A ferromagnet with one antiferromagnetic bond on a graph of seven sites and eleven bonds

For spins ½, Dᵢⱼ = 1/4 − Sᵢ·Sⱼ projects a pair on its singlet. Up to which K is the polarized state, of energy 0, a ground state?
  (a) H = D₁₂ + D₁₃ + D₁₄ + D₂₄ + D₂₅ + D₃₆ + D₃₇ + D₄₅ + D₅₆ + D₅₇ − K·D₆₇
  (b) H = D₁₃ + D₁₄ + D₂₄ + D₂₅ + D₃₆ + D₃₇ + D₄₅ + D₅₆ + D₅₇ + D₆₇ − K·D₁₂
  (c) H = 4D₁₂ + 4D₁₄ + 4D₂₄ + 3D₂₅ + 4D₃₆ + 4D₃₇ + 3D₄₅ + 3D₅₆ + 3D₅₇ + 4D₆₇ − K·D₁₃
  (d) H = 3D₁₂ + 3D₁₃ + 3D₂₄ + D₂₅ + 3D₃₆ + 3D₃₇ + D₄₅ + D₅₆ + D₅₇ + 3D₆₇ − K·D₁₄

Bounds are rounded outwards (lower ones down, upper ones up).

(a) By the octopus inequality of Caputo, Liggett and Richthammer, a star of positive couplings obeys Σᵢ JᵢDₖᵢ ≥ Σ JᵢJⱼDᵢⱼ/ΣJ, summed over the pairs of its ends, just as a star of conductances equals a mesh. Remove sites 1, 2, 4, 3 and 5 in turn:
  D₁₂ + D₁₃ + D₁₄ ≥ (1/3)D₂₃ + (1/3)D₂₄ + (1/3)D₃₄, making (4/3)D₂₄
  (1/3)D₂₃ + (4/3)D₂₄ + D₂₅ ≥ (1/6)D₃₄ + (1/8)D₃₅ + (1/2)D₄₅, making (1/2)D₃₄ and (3/2)D₄₅
  (1/2)D₃₄ + (3/2)D₄₅ ≥ (3/8)D₃₅, making (1/2)D₃₅
  (1/2)D₃₅ + D₃₆ + D₃₇ ≥ (1/5)D₅₆ + (1/5)D₅₇ + (2/5)D₆₇, making (6/5)D₅₆ and (6/5)D₅₇
  (6/5)D₅₆ + (6/5)D₅₇ ≥ (3/5)D₆₇, making D₆₇
So H ≥ (1 − K)D₆₇, whatever the number of flipped spins.

One flipped spin with amplitudes cᵢ has 2⟨ψ|Dᵢⱼ|ψ⟩ = (cᵢ − cⱼ)². Take the network's voltages, in reverse order: c₆ = 2, c₇ = 0,
  c₅ = (c₆ + c₇)/2 = 1
  c₃ = (2c₆ + 2c₇ + c₅)/5 = 1
  c₄ = (3c₅ + c₃)/4 = 1
  c₂ = (4c₄ + 3c₅ + c₃)/8 = 1
  c₁ = (c₂ + c₃ + c₄)/3 = 1
Then 2⟨ψ|H|ψ⟩ = 1² + 1² + 1² + 1² − 2²K = 4 − 4K. The threshold is exactly K = 1.

Subtracting the mean of c leaves this unchanged, and makes the squared norm 9 − 7²/7 = 2. At K = 2, then, the ground-state energy is at least 1 − 2 = −1 and at most (4 − 8)/(2·2) = −1. Numerically (uncertified) it is −1.000.

(b) Remove sites 3, 4, 6, 7 and 5 in turn:
  D₁₃ + D₃₆ + D₃₇ ≥ (1/3)D₁₆ + (1/3)D₁₇ + (1/3)D₆₇, making (4/3)D₆₇
  D₁₄ + D₂₄ + D₄₅ ≥ (1/3)D₁₂ + (1/3)D₁₅ + (1/3)D₂₅, making (4/3)D₂₅
  (1/3)D₁₆ + D₅₆ + (4/3)D₆₇ ≥ (1/8)D₁₅ + (1/6)D₁₇ + (1/2)D₅₇, making (11/24)D₁₅, (1/2)D₁₇ and (3/2)D₅₇
  (1/2)D₁₇ + (3/2)D₅₇ ≥ (3/8)D₁₅, making (5/6)D₁₅
  (5/6)D₁₅ + (4/3)D₂₅ ≥ (20/39)D₁₂, making (11/13)D₁₂
So H ≥ (11/13 − K)D₁₂.

The voltages are c₁ = 13, c₂ = 0,
  c₅ = (8c₂ + 5c₁)/13 = 5
  c₇ = (3c₅ + c₁)/4 = 7
  c₆ = (3c₅ + 4c₇ + c₁)/8 = 7
  c₄ = (c₁ + c₂ + c₅)/3 = 6
  c₃ = (c₁ + c₆ + c₇)/3 = 9
Then 2⟨ψ|H|ψ⟩ = 4² + 7² + 6² + 5² + 2² + 2² + 1² + 2² + 2² − 13²K = 143 − 169K. The threshold is exactly K = 11/13 ≈ 0.8462.

The squared norm becomes 409 − 47²/7 = 654/7. At K = 1, then, the ground-state energy is at least 11/13 − 1 = −2/13 ≥ −0.1539 and at most (143 − 169)/(2·(654/7)) = −91/654 ≤ −0.1391. Numerically it is −0.140.

(c) Remove sites 2, 4, 5, 6 and 7 in turn:
  4D₁₂ + 4D₂₄ + 3D₂₅ ≥ (16/11)D₁₄ + (12/11)D₁₅ + (12/11)D₄₅, making (60/11)D₁₄ and (45/11)D₄₅
  (60/11)D₁₄ + (45/11)D₄₅ ≥ (180/77)D₁₅, making (24/7)D₁₅
  (24/7)D₁₅ + 3D₅₆ + 3D₅₇ ≥ (12/11)D₁₆ + (12/11)D₁₇ + (21/22)D₆₇, making (109/22)D₆₇
  (12/11)D₁₆ + 4D₃₆ + (109/22)D₆₇ ≥ (96/221)D₁₃ + (1308/2431)D₁₇ + (436/221)D₃₇, making (360/221)D₁₇ and (1320/221)D₃₇
  (360/221)D₁₇ + (1320/221)D₃₇ ≥ (1980/1547)D₁₃, making (12/7)D₁₃
So H ≥ (12/7 − K)D₁₃.

The voltages are c₁ = 14, c₃ = 0,
  c₇ = (11c₃ + 3c₁)/14 = 3
  c₆ = (88c₃ + 109c₇ + 24c₁)/221 = 3
  c₅ = (7c₆ + 7c₇ + 8c₁)/22 = 7
  c₄ = (4c₁ + 3c₅)/7 = 11
  c₂ = (4c₁ + 4c₄ + 3c₅)/11 = 11
Then 2⟨ψ|H|ψ⟩ = 4·3² + 4·3² + 3·4² + 4·3² + 4·3² + 3·4² + 3·4² + 3·4² − 14²K = 336 − 196K. The threshold is exactly K = 12/7 ≈ 1.7143.

The squared norm becomes 505 − 49²/7 = 162. At K = 2, then, the ground-state energy is at least 12/7 − 2 = −2/7 ≥ −0.2858 and at most (336 − 392)/(2·162) = −14/81 ≤ −0.1728. Numerically it is −0.176.

(d) Remove sites 2, 3, 6, 7 and 5 in turn:
  3D₁₂ + 3D₂₄ + D₂₅ ≥ (9/7)D₁₄ + (3/7)D₁₅ + (3/7)D₄₅, making (10/7)D₄₅
  3D₁₃ + 3D₃₆ + 3D₃₇ ≥ D₁₆ + D₁₇ + D₆₇, making 4D₆₇
  D₁₆ + D₅₆ + 4D₆₇ ≥ (1/6)D₁₅ + (2/3)D₁₇ + (2/3)D₅₇, making (25/42)D₁₅, (5/3)D₁₇ and (5/3)D₅₇
  (5/3)D₁₇ + (5/3)D₅₇ ≥ (5/6)D₁₅, making (10/7)D₁₅
  (10/7)D₁₅ + (10/7)D₄₅ ≥ (5/7)D₁₄, making 2D₁₄
So H ≥ (2 − K)D₁₄.

The voltages are c₁ = 12, c₄ = 0,
  c₅ = (c₄ + c₁)/2 = 6
  c₇ = (c₅ + c₁)/2 = 9
  c₆ = (c₅ + 4c₇ + c₁)/6 = 9
  c₃ = (c₁ + c₆ + c₇)/3 = 10
  c₂ = (3c₁ + 3c₄ + c₅)/7 = 6
Then 2⟨ψ|H|ψ⟩ = 3·6² + 3·2² + 3·6² + 3·1² + 3·1² + 6² + 3² + 3² − 12²K = 288 − 144K. The threshold is exactly K = 2.

The squared norm becomes 478 − 52²/7 = 642/7. At K = 3, then, the ground-state energy is at least 2 − 3 = −1 and at most (288 − 432)/(2·(642/7)) = −84/107 ≤ −0.7850. Numerically it is −0.853.